Pair binding on a seven-site cluster with 15 bonds in the repulsive Hubbard model, over a range of U

The seven sites have one orbital each, and the 15 bonds are 1–2–…–7, 1–4, 1–6, 2–4, 2–5, 2–6, 2–7, 3–6, 4–6 and 4–7. The Hamiltonian is H = −t Σ hᵢⱼ + U Σ nᵢ↑nᵢ↓, where hᵢⱼ = Σσ (c†ᵢσ cⱼσ + h.c.) hops along a bond. Here t = 1, so energies are in units of t.

E(N) is the lowest energy of this finite model with N electrons, and Δ = E(8) + E(6) − 2E(7) is negative when a pair binds. What is its sign throughout 0.5 ≤ U ≤ 1.5?

Lower bounds are rounded down, intervals where Δ's sign is proved are rounded inwards, and those that contain a change of sign outwards. Percentages come from the printed intervals.

The one-electron levels are −4.606, 0 (three times), 1 (twice) and 2.606, so seven free electrons leave an open shell, with five in the three orbitals at 0. Values on a grid prove nothing in between, but each E is a minimum of functions linear in U, and so is concave. It therefore lies above the chord through any two lower bounds, between their points, and below the straight line ⟨H(U)⟩ of any one trial state, whose slope is that state's number of doubly occupied sites. The lower bounds below come from verified Cholesky factorizations (the numbers of multiplets are 1225 for N = 6, 1225 for N = 7 and 1225 for N = 8; 5.4 s in all), and the lines from the lowest state at each point, rounded upwards.

U | E(6) ≥ | line above E(6) | E(7) ≥ | line above E(7) | E(8) ≥ | line above E(8)
0.5 | −8.5989 | −9.1843 + 1.1709U | −8.1684 | −9.1935 + 2.0504U | −7.7432 | −9.1986 + 2.911U
0.7 | −8.3689 | −9.1599 + 1.1302U | −7.7612 | −9.1764 + 2.022U | −7.1631 | −9.1865 + 2.8908U
1 | −8.0387 | −9.1102 + 1.0717U | −7.1611 | −9.1398 + 1.9788U | −6.3004 | −9.1606 + 2.8603U
1.2 | −7.8281 | −9.0687 + 1.034U | −6.7682 | −9.1079 + 1.9498U | −5.7304 | −9.138 + 2.8398U
1.4 | −7.6250 | −9.0208 + 0.9971U | −6.3812 | −9.07 + 1.9207U | −5.1645 | −9.1111 + 2.8191U
1.46 | −7.5655 | −9.0052 + 0.9862U | −6.2662 | −9.0575 + 1.912U | −4.9956 | −9.1022 + 2.8129U
1.482 | −7.5439 | −8.9993 + 0.9822U | −6.2397 | −7.9892 + 1.1806U | −4.9337 | −9.0989 + 2.8106U
1.5 | −7.5262 | −8.9945 + 0.9789U | −6.2185 | −7.984 + 1.1771U | −4.8887 | −8.0323 + 2.0958U

The lines above the mean of E(6) and E(8) from U = 0.7 and 1 meet at U ≈ 0.84944, at a height of −7.4654. The rival chord, under E(7), is at −7.4623 there and clears both ends too, so Δ < 0 on that whole interval. Between U = 1.46 and 1.482, the chord under E(7) minus the line −9.0537 + 1.89955U above the mean of E(6) and E(8) goes from 0.014157 to −0.0011331, which gives Δ < 0 from 1.46 up to 1.480. The points were chosen one at a time, each near the middle of a long stretch that was still open. Using every interval's chords and the lines from its two ends, they decide this much:

point added | proved | share of the range left open
0.5 and 1.5 | Δ < 0 on (0.5, 0.52); Δ > 0 on (1.49, 1.5) | 97%
1 | Δ < 0 on (0.5, 0.59) and (0.83, 1.1); Δ > 0 on (1.49, 1.5) | 63%
1.2 | Δ < 0 on (0.5, 0.59) and (0.83, 1.3); Δ > 0 on (1.49, 1.5) | 43%
0.7 | Δ < 0 on (0.5, 1.3); Δ > 0 on (1.49, 1.5) | 19%
1.4 | Δ < 0 on (0.5, 1.447); Δ > 0 on (1.485, 1.5) | 3.8%
1.46 | Δ < 0 on (0.5, 1.48); Δ > 0 on (1.4833, 1.5) | 0.33%
1.482 | Δ < 0 on (0.5, 1.48046); Δ > 0 on (1.48096, 1.5) | 0.050%

Δ changes sign somewhere in 1.48046 ≤ U ≤ 1.48096. Repulsion alone thus binds a pair here: at U = 1.46, two copies of the cluster gain at least 0.0283 (in units of t) by holding 6 and 8 electrons instead of 7 each.